Casimir bounds for Cu₆Mn₂ as a pair of butterflies linked at the bodies

Sites 1, 2, 3, 5, 6, 7 are Cu²⁺ (s = 1/2); sites 4, 8 are Mn²⁺ (s = 5/2). H = Σ J Sᵢ·Sⱼ over 12 bonds (model values, cm⁻¹):
J = 100 on 1–3, 2–3, 5–7, 6–7
J = 30 on 1–4, 2–4, 5–8, 6–8
J = 20 on 1–5, 2–6
J = −20 on 1–2, 5–6
Bound E₀, the lowest of its 2304 energies, by splitting H into solvable pieces.

Bounds are rounded outwards (lower ones down, upper ones up). Gaps, the slack and its shares come from the printed numbers.

If H is a sum of pieces, E₀ is at least the sum of their lowest eigenvalues. S(A) sums the spins on the sites A, so S(A)² = Σ s(s+1) + 2Σ Sᵢ·Sⱼ. Two such spins of sizes a and b, coupled to c (written a ⊗ b → c), have S(A)·S(B) = [c(c+1) − a(a+1) − b(b+1)]/2. Images are under the 4 symmetries generated by (1 2)(5 6) and (1 5)(2 6)(3 7)(4 8).

Minimizing each bond, E₀ ≥ −2×20×(1/2)×(1/2) − 4×100×(1/2)×(1/2 + 1) − 4×30×(1/2)×(5/2 + 1) − 2×20×(1/2)×(1/2 + 1) = −550. That would need S₁·S(3,4,5) = −2×0.75 − 1.75 = −3.25, below its minimum −2.25.

A star is a site with some of its neighbours. A linear program shares the couplings among stars:
  10 S₁·S(3,4,5) ≥ −10×(1/2)×(7/2 + 1) = −22.5; likewise S₂·S(3,4,6), S₅·S(1,7,8) and S₆·S(2,7,8)
  20 S₁·S(3,4) ≥ −20×(1/2)×(3 + 1) = −40; likewise S₂·S(3,4), S₅·S(7,8) and S₆·S(7,8)
  70 S₃·S(1,2) ≥ −70×(1/2)×(1 + 1) = −70; likewise S₇·S(5,6)
  −20 S₁·S₂ ≥ −20×(1/2)×(1/2) = −5; likewise S₅·S₆
Pairs in several pieces get their full J: 70 + 20 + 10 = 100 on 1–3; 20 + 10 = 30 on 1–4; 2×10 = 20 on 1–5 (and pairs equivalent by symmetry). So E₀ ≥ −4×22.5 − 4×40 − 2×70 − 2×5 = −400. Triangles such as S(1,2,3)² gain nothing. Bicliques such as S(1,2)·S(3,4) gain nothing.

Any state's mean energy bounds E₀ from above. A collinear state with 3, 4, 5, 6 down satisfies every bond and gives −4×37.5 − 4×25 − 4×5 = −270. In a coupled state Sᵢ acts as gᵢS(A) (projection theorem), with g = 1 at first. Joining A to B adds the energy K times the product S(A)·S(B), where K = Σ J gᵢgⱼ over the bonds between them:
  Align S(1,2) to 1: g = 1/2, inner bonds −20×0.25 = −5.
  Align S(5,6) to 1: g = 1/2, inner bonds −20×0.25 = −5.
  S(5,6) with S₇, 1 ⊗ 1/2 → 1/2: product (0.75 − 2 − 0.75)/2 = −1, K = 2×100×(1/2) = 100, energy −100; g scales by (2 − 1)/0.75 = 4/3 and −1/3.
  S(5,6,7) with S₈, 1/2 ⊗ 5/2 → 2: product (6 − 0.75 − 8.75)/2 = −1.75, K = 2×30×(2/3) = 40, energy −70; g scales by (0.75 − 1.75)/6 = −1/6 and 7/6.
  S₄ with S(5,6,7,8), 5/2 ⊗ 2 → 1/2: product (0.75 − 8.75 − 6)/2 = −7, K = 0, energy 0; g scales by (8.75 − 7)/0.75 = 7/3 and −4/3.
  S₃ with S(4…8), 1/2 ⊗ 1/2 → 1: product (2 − 0.75 − 0.75)/2 = 0.25, K = 0, energy 0; g scales by 1/2 and 1/2.
  S(1,2) with S(3…8), 1 ⊗ 1 → 0: product (0 − 2 − 2)/2 = −2, K = 2×100×(1/2)×(1/2) + 2×30×(1/2)×(7/6) + 2×20×(2/27)×(1/2) = 2335/27, energy −4670/27.
So E₀ ≤ −2×5 − 100 − 70 − 4670/27 = −9530/27, with S = 0.

method | certified E₀ | relative gap to −373.22
12 bonds | ≥ −550.00 | 47%
+ 48 stars | ≥ −400.00 | 7.2%
+ 4 triangles | ≥ −400.00 | 7.2%
+ 3 bicliques | ≥ −400.00 | 7.2%
+ mixtures of S(A)², S(B)², S(A)·S(B) (0.1 s) | ≥ −400.00 | 7.2%
SDP, ⟨O†O⟩ ≥ 0 for O linear in the spins (11 moments, <0.1 s) | ≥ −667.41 | 79%
SDP, O quadratic (91 moments, 0.1 s) | ≥ −373.40 | 0.048%
collinear | ≤ −270.00 | 28%
coupled | ≤ −352.96 | 5.4%
diagonalization (blocks ≤ 63, <0.1 s) | −373.23 to −373.22 | 0

Uncertified ⟨Sᵢ·Sⱼ⟩, averaged over images, in the ground state (coupled state in brackets): 0.25 (0.25) on 1–2, −0.46 (−0.50) on 1–3, −1.44 (−1.17) on 1–4, −0.17 (−0.07) on 1–5. The last split's slack, −373.22 + 400 = 26.78, divides among its pieces by how far their means in that state (from unrounded correlations) exceed their minima:
piece | mean | minimum | share with images
70 S₃·S(1,2) | −64.1 | −70 | 44%
20 S₁·S(3,4) | −38.03 | −40 | 29%
10 S₁·S(3,4,5) | −20.73 | −22.5 | 26%
−20 S₁·S₂ | −4.99 | −5 | <0.5%
Rounding makes the shares total 99%.

Diagonalization finds S = 0 for the ground state. It puts other total spins, led by 1, above −372.41, so at least 0.81 cm⁻¹ higher.